Bose–Bose mixture on the triangular lattice at filling 1/4 + 1/4

Each site of the infinite triangular lattice holds any number of bosons a and b, with n = n_a + n_b. A site has 6 neighbours.
H = −Σ_⟨ij⟩ K_ij + Σ u_i, with K_ij = a_i†a_j + ½b_i†b_j + h.c. and u = (5/2)n_a(n_a − 1) + (5/2)n_b(n_b − 1) + (15/2)n_a n_b.
Bound e, the lowest energy per site at mean density ⟨n_a⟩ = 1/4 and ⟨n_b⟩ = 1/4.

Bounds and percentage ranges are rounded outwards (lower ends down, upper ends up), and the tail's coefficients down. Gaps and other percentages come from the printed numbers.

Anderson's bound writes H as a sum of overlapping cluster Hamiltonians h, each at least its lowest level. A chemical potential handles the density: replacing u by v = u + 4n_a + n_b shifts e by 1.25. Each h conserves N = Σ n, so small N can be diagonalized (levels at or near the minimum are rounded down, to certified floors). For the tail of large N, h is bounded by a sum of one-site floors, since K_ij ≤ κ_i + κ_j with κ = n_a + ½n_b, and minimizing over the composition gives u ≥ (5/2)n² − (5/2)n. Of the coefficients of n_a and n_b, the lower is used for n.
A bond has h = −K₁₂ + (1/6)(v₁ + v₂). On |a, b⟩, |ab, 0⟩ (symmetrized) it is [5/6, −3/2; −3/2, 25/12]. For N = 0…2 the lowest levels, with their (N_a, N_b), are 0, −0.3334 (1, 0), −0.3334 (0, 2). For whole n the floor is (5/12)n² − 0.75n ≥ 0.6n − 31/30 on each end, so h ≥ 0.6N − 31/15, which is at least −0.2667 from N = 3 on. So e ≥ −1.25 + 3 × (−0.3334) ≥ −2.251.

For the star of bonds around a site, let h be 0.55u + 2.26n_a + 0.68n_b at the centre, plus the mean of 0.45u + 2.09n_a + 0.82n_b − 3K over its 6 neighbours. For N = 0…7 the lowest levels, with their (N_a, N_b), are 0, −0.262 (0, 1), −0.401 (2, 0), −0.4722 (3, 0), −0.4727 (4, 0), −0.418 (0, 5), −0.31 (0, 6), −0.142 (0, 7), and none is below 0.090 from there to N = 12. For whole n the floor is 1.375n² − 2.195n ≥ 0.3n − 1.12 on the centre and 0.1875n² − 0.33917n ≥ 0.3n − 0.52834 on each of 6 tips, so h ≥ 0.3N − 4.29004, which is at least −0.3901 from N = 13 on. The stars add up to H with u replaced by u + 4.35n_a + 1.5n_b, so e ≥ −1.4625 − 0.4727 ≥ −1.936.

Trial states bound e from above. The best Gutzwiller product of one-site states that was found without phase separation has probabilities P(0), P(1), … ≈ 0.550, 0.402, 0.046, 0.002, <0.001, … with |⟨a⟩| = 0.48 and |⟨b⟩| = 0.48. From its unrounded amplitudes, on-site energy 0.311 and hopping −2.074 give e ≤ −1.763. Products of clusters of 2 sites, holding 1/6 of the bonds, give −1.766. Those of 3 sites, holding 1/3 of the bonds, give −1.771. Separating the species, each at density 1/2, in a cluster product, gives 1/2 × (−2.545) + 1/2 × (−1.136), or e ≤ −1.840.

In the table, a cluster's bonds first have equal weights within a class, each with its share of its ends. Then each u, n_a, n_b and bond gets its own weight. The chemical potential is optimized for every entry. Sectors up to the listed N are certified one by one, on symmetric states, which hold the lowest level by Perron–Frobenius. A star's rim is the bonds among its tips. An asterisk means that the tail's floor is reached, so a higher N could do better. Gaps from the reweighted bounds to −1.840 are relative to T = 2.12, the size of the hopping energy in the phase-separated state.
clusters | sites | N ≤ | states in the largest sector | e ≥ (equal) | e ≥ (reweighted) | gap | seconds
bonds | 2 | 18 | 50 | −2.251 | −2.251 | 19% | 0.5
pairs of adjacent bonds | 3 | 5 | 32 | −2.053 | −2.049 | 9.9% | 0.1
triangles | 3 | 5 | 12 | −2.047 | −2.047 | 9.8% | 0.05
two triangles on one bond | 4 | 6 | 118 | −2.025 | −2.023 | 8.6% | 0.3
stars | 7 | 12 | 4288 | −1.936 | −1.933 | 4.4% | 4
stars with their rims | 7 | 10 | 18447 | −1.941 | −1.934* | 4.4% | 17

Once averaged over the lattice's symmetries, a state has the same ⟨n⟩, ⟨u⟩ and ⟨K⟩ throughout each class, and reweighting exploits that. The optimum of the equally weighted stars has these uncertified averages:
part | averages | its best share of the class's u or K
α: 1 site of degree 6 | ⟨n⟩ = 0.51, ⟨u⟩ = 0.238 | 0.55
β: 6 sites of degree 1 | ⟨n⟩ = 0.49, ⟨u⟩ = 0.195 | 0.45
6 bonds α–β | ⟨K⟩ = 0.72 | 1.00
After reweighting, ⟨u⟩ = 0.219 on sites and ⟨K⟩ = 0.72 on bonds. Leaving the weights of n or of u unoptimized gives −1.934 or −1.934. With all weights free, also making equivalent sites agree on every P(n) up to n = 4 adds nothing visible. At the reweighted optimum (−1.933) the 7-site cluster has N = 3 and 4 with weights 0.50 and 0.50. Thus −1.933 ≤ e ≤ −1.840, and the Gutzwiller bound is too high by 3.6% to 8.1% of T.

With the hopping scaled by s, using reweighted two triangles on one bond:
s | e ≥ | Gutzwiller e ≤
1/4 | −0.441 | −0.338
1/2 | −0.949 | −0.770
3/4 | −1.480 | −1.253
5/4 | −2.572 | −2.288
3/2 | −3.125 | −2.822
2 | −4.236 | −3.906
As e is concave in s, the true hopping energy at s = 1 is at least (−4.236 + 1.84)/1 = −2.396 and at most (−1.84 + 0.441)/0.75 < −1.865.